Two bosons and an impurity in a one-dimensional trap

Two identical bosons A of mass 4 and an atom B of mass 3 move on a continuous line, each in a harmonic trap with ħ = ω = 1. Pairs repel by gδ(x − x′), with g(AA) = 0 and g(AB) = 0.5. E is the second level of odd parity of the internal motion, without the centre of mass's ½.

Bounds are rounded outwards (lower ones down, upper ones up). Gaps come from the printed numbers.

In mass-scaled coordinates this is a plane oscillator, where a pair of reduced mass μ makes a δ line of strength γ = g√μ: 0.5√(12/7) = 0.65465 for AB. Each ordering fills a wedge of angle φ, with cos²φ = 2 × (12/7)/4² = 3/14 (62.425°) for AAB and cos²φ = (12/7) × (12/7)/3² = 16/49 (55.150°) for ABA. Free levels are 2, 4, 4, 6, 6, 6, 8, 8, …, and hard cores on all three pairs give 3 + 180°/62.425° in AAB, so 4 ≤ E ≤ 5.884.

In the free states with (3, 0) and (1, 2) quanta along and across AA, √π V = 2 × 0.65465 × [[0.2083, −0.1354], [−0.1354, 0.5942]] ≈ [[0.273, −0.177], [−0.177, 0.778]], with eigenvalues 0.217 and 0.834, so first order estimates 4 + 0.217/√π = 4.122.

Weinstein weakens each line by letting it act on only n Hermite modes. With G their free resolvent, each negative eigenvalue of 1/γ + G(ε) is a level lifted above ε. One mode for each line lifts this level by less than 0.01.

Rayleigh–Ritz with polynomials in each wedge's polar coordinates gives upper bounds. Gaps are relative to the shift from 4, about 0.0969.
n | trial functions | lower | upper | gap | time
1 | hard cores | 4.00 | 5.89 | 1950% | 40 ms
2 | 12 | 4.09 | 4.30 | 217% | 40 ms
4 | 40 | 4.096829 | 4.096865 | 0.037% | 50 ms
8 | 84 | 4.0968579 | 4.0968630 | 0.0053% | 70 ms
16 | 180 | 4.09686207 | 4.09686290 | 0.00086% | 0.12 s
So 4.09686207 ≤ E ≤ 4.09686290.

The same methods enclose the other low levels of this symmetry.
level | free | bounds (lower at n = 8) | all cores hard
lowest | 2 | [2.118189, 2.118192] | 1 + 180°/62.425° ≈ 3.883 in AAB
third | 4 | [4.391392, 4.391393] | 1 + 360°/62.425° ≈ 6.767 in AAB
fourth | 6 | [6.084320, 6.084331] | 1 + 360°/55.150° ≈ 7.528 in ABA
fifth | 6 | [6.160370, 6.160371] | 5 + 180°/62.425° ≈ 7.883 in AAB
sixth | 6 | [6.382250, 6.382251] | 3 + 360°/62.425° ≈ 8.767 in AAB

Scaling all couplings:
g(AB) | lower at n = 16 | upper
0.05 | 4.0119190 | 4.0119191
0.25 | 4.0540987 | 4.0540989
1 | 4.1597321 | 4.1597370
5 | 4.32765 | 4.32776